Choosing moments to bound the energy of a seven-site cluster with 12 bonds in the Hubbard model

The seven sites have one orbital each, and the 12 bonds are 1–2–3–4–5, 6–7, 1–3, 1–4, 2–4, 2–5, 2–6, 3–5 and 3–6. The Hamiltonian is H = −t Σ hᵢⱼ + U Σ nᵢ↑nᵢ↓, where hᵢⱼ = Σσ (c†ᵢσ cⱼσ + h.c.) hops along a bond. Here t = 1 and U = 8, so energies are in units of t.

E₀ is the lowest energy of this finite lattice model with seven electrons. Which of 10 families of constraints raise a lower bound on it most?

Bounds are rounded outwards (lower ones down, upper ones up), and in the table of candidates, shares between 1.5% and 2% are rounded down. Unless stated otherwise, gaps and percentages come from the printed numbers.

The one-electron levels are −3.912, −1.062, 0, 0.503, 1, 1.357 and 2.115, so seven free electrons leave an open shell, with one in the orbital at 0.503, at a total of −9.45. With the interaction, the best determinant found gives E₀ ≤ −2.193024, and a Lanczos vector of spin 1/2 over 1225 determinants gives E₀ ≤ −2.670298. Their difference, 0.477274, serves as the correlation energy.

A ground state chosen with total Sᶻ = ½ makes the matrix ⟨A†B⟩ positive semidefinite for A, B in any list of operators, and has ⟨A†(Σnᵢ − 7)⟩ = ⟨A†(Sᶻ − ½)⟩ = 0, so the least ⟨H⟩ under these conditions is a lower bound. The first list has 1, cᵢσ, nᵢ, nᵢ↑nᵢ↓, cᵢ↑cᵢ↓, the spins Sᵢ and their adjoints. Averaging over the four permutations of the sites that preserve H leaves 165 unknown moments, and the bound is −8.606241. No state has the optimal moments found. They make site 6 empty, single and double with probabilities p₀ = 0.000, p₁ = 1.000 and p₂ = 0.000, for which Cauchy–Schwarz limits √(⟨h₂₆⟩² + ⟨h₃₆⟩² + ⟨h₆₇⟩²) to √(8p₁)(√p₀ + √p₂) = 0.00, yet they have √(0.773² + 0.773² + 1.508²) = 1.86.

At site 1 the equations of motion are
  [c₁↑, H] = −c₂↑ − c₃↑ − c₄↑ + 8n₁↓c₁↑,
  [n₁↓c₁↑, H] = 8n₁↓c₁↑ − (n₁↓c₂↑ − S⁻₁c₂↓ + c†₂↓c₁↑c₁↓) − (n₁↓c₃↑ − S⁻₁c₃↓ + c†₃↓c₁↑c₁↓) − (n₁↓c₄↑ − S⁻₁c₄↓ + c†₄↓c₁↑c₁↓).
They suggest some of these 10 candidates, each taken together with adjoints, spin-rotated images and i ↔ j:
- Hubbard operators: nᵢ↓cᵢ↑ on the 7 sites
- bond hops: c†ᵢσ cⱼσ′ on the 12 bonds
- bond pairs: cᵢσ cⱼσ′ on the 12 bonds
- spin-dressed electrons: Sᶻᵢcⱼ↑ + S⁻ᵢcⱼ↓ on the 12 bonds
- charge-dressed electrons: nᵢcⱼ↑ on the 12 bonds
- pair-dressed holes: c†ⱼ↓cᵢ↑cᵢ↓ on the 12 bonds
- spin twists: Sᵢ×Sⱼ on the 12 bonds
- distant hops: c†ᵢσ cₖσ′ on the 6 pairs i, k two bonds apart
- two-site density matrices: ρ ⪰ 0 on the 12 bonds
- stationarity conditions: ⟨[H, A†B]⟩ = 0, true of any eigenstate, for A and B of the form cᵢ↑ or nᵢ↓cᵢ↑

Each round tries every candidate left. The table gives the share of the remaining gap that it closes, and the best is kept. A row ends when its family is kept. We stop after six rounds. Figures for sets whose bounds aren't printed use unrounded values.

candidate | round 1 | round 2 | round 3 | round 4 | round 5 | round 6
Hubbard operators | 78% | 20% | 5% | 64%
bond hops | 81%
bond pairs | 61% | 33% | 14% | 18% | 7% | 9%
spin-dressed electrons | 0% | 31% | 22%
charge-dressed electrons | 64% | 16% | 1% | 26% | 15% | 19%
pair-dressed holes | 38% | 13% | 1.8% | 15% | 22%
spin twists | 0% | 3% | 1% | 1% | 4% | 4%
distant hops | 8% | 41%
two-site density matrices | 42% | 8% | 5% | 7% | 1.8% | 1.9%
stationarity conditions | 0% | 0.4% | 13% | 13% | 6% | 6%

round | added | moments | largest block | seconds for the kept set | E₀ ≥ | gap/correlation energy
1 | bond hops | 518 | 36 | 0.2 | −3.778415 | 232%
2 | distant hops | 756 | 50 | 0.6 | −3.320362 | 136%
3 | spin-dressed electrons | 924 | 50 | 0.7 | −3.175551 | 106%
4 | Hubbard operators | 1017 | 50 | 1.0 | −2.852372 | 38%
5 | pair-dressed holes | 1389 | 50 | 1.6 | −2.812349 | 30%
6 | charge-dressed electrons | 1888 | 50 | 3.7 | −2.786067 | 24%

The spin-dressed electrons work together with the bond hops: they raise the bound by under 0.001 in round 1, but by 0.338 in round 2. Once the bond hops are in, the gain from Hubbard operators falls from 4.606 to 0.220. Leaving one family out of the final set multiplies its gap by 1.13 (bond hops), 1.46 (distant hops), 4.5 (spin-dressed electrons), 2.4 (Hubbard operators), 1.33 (pair-dressed holes) and 1.23 (charge-dressed electrons).

Here are some uncertified moments of the optima found, beside the symmetry-averaged trial state's. Some spin correlations are left out.

moment | round 1 | round 2 | round 6 | trial state
⟨n₁⟩ | 0.989 | 0.996 | 0.983 | 0.971
⟨n₂⟩ | 1.003 | 1.002 | 1.016 | 1.026
⟨n₄⟩ | 1.002 | 1.000 | 1.003 | 1.009
⟨n₆⟩ | 1.006 | 1.005 | 0.997 | 0.998
⟨n₇⟩ | 1.007 | 1.001 | 1.000 | 1.000
⟨n₁↑n₁↓⟩ | 0.050 | 0.037 | 0.032 | 0.028
⟨n₂↑n₂↓⟩ | 0.040 | 0.045 | 0.054 | 0.054
⟨n₄↑n₄↓⟩ | 0.040 | 0.041 | 0.044 | 0.042
⟨n₆↑n₆↓⟩ | 0.056 | 0.053 | 0.048 | 0.047
⟨n₇↑n₇↓⟩ | 0.029 | 0.024 | 0.023 | 0.021
⟨h₁₂⟩ | 0.562 | 0.434 | 0.440 | 0.445
⟨h₁₄⟩ | 0.630 | 0.559 | 0.517 | 0.584
⟨h₂₃⟩ | 0.170 | 0.255 | 0.095 | 0.052
⟨h₂₄⟩ | 0.244 | 0.291 | 0.226 | 0.090
⟨h₂₆⟩ | 0.690 | 0.609 | 0.509 | 0.499
⟨S₁·S₂⟩ | – | – | −0.270 | −0.306
⟨S₁·S₄⟩ | – | – | −0.319 | −0.434
⟨S₂·S₃⟩ | – | – | 0.149 | 0.210
⟨S₂·S₄⟩ | – | – | 0.020 | 0.172

The mean occupations per one-electron orbital, each rounded on its own, are:

level | round 1 | round 2 | round 6 | trial state
−3.912 | 1.716 | 1.722 | 1.686 | 1.663
−1.062 | 1.577 | 1.530 | 1.427 | 1.396
0.000 | 1.256 | 1.118 | 1.052 | 1.000
0.503 | 1.037 | 0.868 | 0.880 | 0.936
1.000 | 0.918 | 0.874 | 0.969 | 1.000
1.357 | 0.427 | 0.540 | 0.600 | 0.607
2.115 | 0.070 | 0.348 | 0.386 | 0.399

With the multipliers checked in interval arithmetic, the families kept give −2.786067 ≤ E₀ ≤ −2.670298. For other values of U, here is the bracket with the first list and Hubbard operators, and the share of it that one more family closes.

U | −8 | −2 | 1 | 2 | 4 | 16
E₀ ≤ | −29.019 | −13.599 | −7.680 | −6.173 | −4.361 | −1.442
E₀ ≥ | −30.244 | −13.914 | −7.803 | −6.841 | −5.545 | −2.496
bond hops | 24% | 41% | 38% | 30% | 29% | 35%
bond pairs | 0% | 0% | 0.4% | 2% | 1% | 6%
spin-dressed electrons | 16% | 37% | 74% | 66% | 67% | 86%
charge-dressed electrons | 36% | 49% | 50% | 20% | 16% | 15%
pair-dressed holes | 33% | 36% | 18% | 14% | 9% | 6%
spin twists | 0% | 0% | 0% | 0% | 0% | 0%
distant hops | 0.4% | 4% | 1% | 1% | 0% | 0%
two-site density matrices | 23% | 26% | 9% | 11% | 13% | 28%
stationarity conditions | 5% | 6% | 4% | 1% | 0.2% | 1%